The equation of state of the Hubbard model on the strained honeycomb lattice

Spin-½ electrons move on an infinite two-dimensional lattice with sites A and B in each cell. Each cell's bonds, with the far end's cell offset in brackets, are of two types:
  α (zigzag chains): B–A(1,0), B–A(0,1), with t = 1
  β (between chains): A–B, with t = 1.5
Each site has three bonds.

  H = −Σ_bonds t T_ij + Σ_sites U d_i,

with T_ij = Σ_σ (c†_iσ c_jσ + h.c.), n_i = n_i↑ + n_i↓ and d_i = n_i↑ n_i↓. Here U = 12. Let e(n) be the ground-state energy per site at n electrons per site. What do bounds on it prove about the chemical potential, the charge gap at n = 1/2 and phase separation?

Bounds are rounded outwards (lower ones down, upper ones up), and the lines' intercepts down; a tiny safety margin can shift even round values. Percentages come from the printed numbers.

Lower bounds come from Anderson's argument. In a symmetry-averaged state equivalent terms have equal means, so one cell of H − μ Σ n_i has the same mean as any cluster operator h with the same total coefficient for each type of term. That mean is at least the lowest level of h over all particle numbers. All sites are equivalent. The coefficients are optimized on the sites A00 B00 A01 A10, and then on A00 B00 A01 B01 A10 B10 A11 B11, there with T_ij and S_i·S_j allowed on further pairs (S_i the spin at i), in 4 s a point. Sites are named by position, so B10 is site B of cell (1,0). Upper bounds are from mean-field states or strips in matrix-product states of bond dimension up to 64. The gap between the two is given relative to the energy that the upper bound gains over uncorrelated sites, filled at random so as to minimize just the on-site terms.

At n = 1/2, with sites numbered from 1 as listed, the coefficients on four sites, at μ = −0.14, round to
  h = −2(T_23 + T_24)/2 − 1.5 T_12 + 4.52 d_1 + 13.41 d_2 + 6.07(d_3 + d_4)/2 + 0.77 n_2 − 0.49(n_3 + n_4)/2.
With 0, 1, 2, … electrons the lowest levels are about 0.00, −1.79, −2.663, −2.620, −1.60, 1.06, 4.19, 9.99, 24.56. The proved minimum gives e ≥ [−2.6628 − 0.14]/2 ≥ −1.402.

The table's other lower bounds, including all those on 8 sites, come from separate certificates that are not shown. Unless stated otherwise, what follows uses the better lower bound in each row. Each certificate holds at every density, as a line of slope μ below e(n).
n | lower bound, 4 sites | lower bound, 8 sites | upper bound | uncorrelated sites | gap | the better bound's line
1/4 | −0.876 | −0.809 | −0.661 | 0 | 22% | −0.106 − 2.813n
1/2 | −1.402 | −1.139 | −0.957 | 0 | 19% | −0.869 − 0.54n
3/4 | −1.241 | −1.086 | −0.855 | 0 | 27% | −1.97 + 1.178n
1 | −0.587 | −0.533 | −0.432 | 0 | 23% | −6.808 + 6.275n
5/4 | 1.759 | 1.914 | 2.147 | 3.000 | 27% | −11.561 + 10.78n
Exactly, e(0) = 0 and e(2) = 12.

Since e is convex, its slopes on either side of n lie between those of any chords to a lower and a higher density. The best chords give:
  n = 1/4: μ ≥ (−0.809 − 0)/0.25 ≥ −3.24 and μ ≤ (−0.957 + 0.809)/0.25 ≤ −0.59
  n = 1/2: μ ≥ (−1.139 + 0.661)/0.25 ≥ −1.92 and μ ≤ (−0.855 + 1.139)/0.25 ≤ 1.14
  n = 3/4: μ ≥ (−1.086 + 0.957)/0.25 ≥ −0.52 and μ ≤ (−0.432 + 1.086)/0.25 ≤ 2.62
  n = 1: μ ≥ (−0.533 + 0.855)/0.25 ≥ 1.28 and μ ≤ (2.147 + 0.533)/0.25 ≤ 10.72
  n = 5/4: μ ≥ (1.914 + 0.432)/0.25 ≥ 9.38 and μ ≤ (12 − 1.914)/0.75 ≤ 13.45
The charge gap at n = 1/2, the jump of the slope, is at most 1.14 + 1.92 = 3.06. Chords cannot show that it is positive.

If two densities coexist, e is linear between them. That rules out these pairs, and any that enclose them:
  0 and 1/2: mixed with weights 1/2 and 1/2, they have energy at least −0.570, but e(1/4) ≤ −0.661;
  1/4 and 3/4: mixed with weights 1/2 and 1/2, they have energy at least −0.948, but e(1/2) ≤ −0.957;
  1/2 and 1: mixed with weights 1/2 and 1/2, they have energy at least −0.836, but e(3/4) ≤ −0.855;
  3/4 and 5/4: mixed with weights 1/2 and 1/2, they have energy at least 0.414, but e(1) ≤ −0.432;
  1 and 2: mixed with weights 3/4 and 1/4, they have energy at least 2.600, but e(5/4) ≤ 2.147.

At a given μ the density minimizes e − μn. A line a + sn and a trial value Φ of e − μn then require a + (s − μ)n ≤ Φ.
  At μ = 0 the state with n = 1/2 reaches −0.957, so n ≥ (−0.957 + 0.106)/(−2.813) ≥ 0.30 and n ≤ (−0.957 + 1.970)/1.178 ≤ 0.86.
  At μ = 2.5 the state with n = 1 reaches −2.932, so n ≥ (−2.932 + 1.970)/(1.178 − 2.5) ≥ 0.72 and n ≤ (−2.932 + 6.808)/(6.275 − 2.5) ≤ 1.03.
  At μ = 5.5 the state with n = 1 reaches −5.932, so n ≥ (−5.932 + 1.970)/(1.178 − 5.5) ≥ 0.91 and n ≤ (−5.932 + 11.561)/(10.78 − 5.5) ≤ 1.07.
  At μ = 8 the state with n = 1 reaches −8.432, so n ≥ (−8.432 + 1.970)/(1.178 − 8) ≥ 0.94 and n ≤ (−8.432 + 11.561)/(10.78 − 8) ≤ 1.13.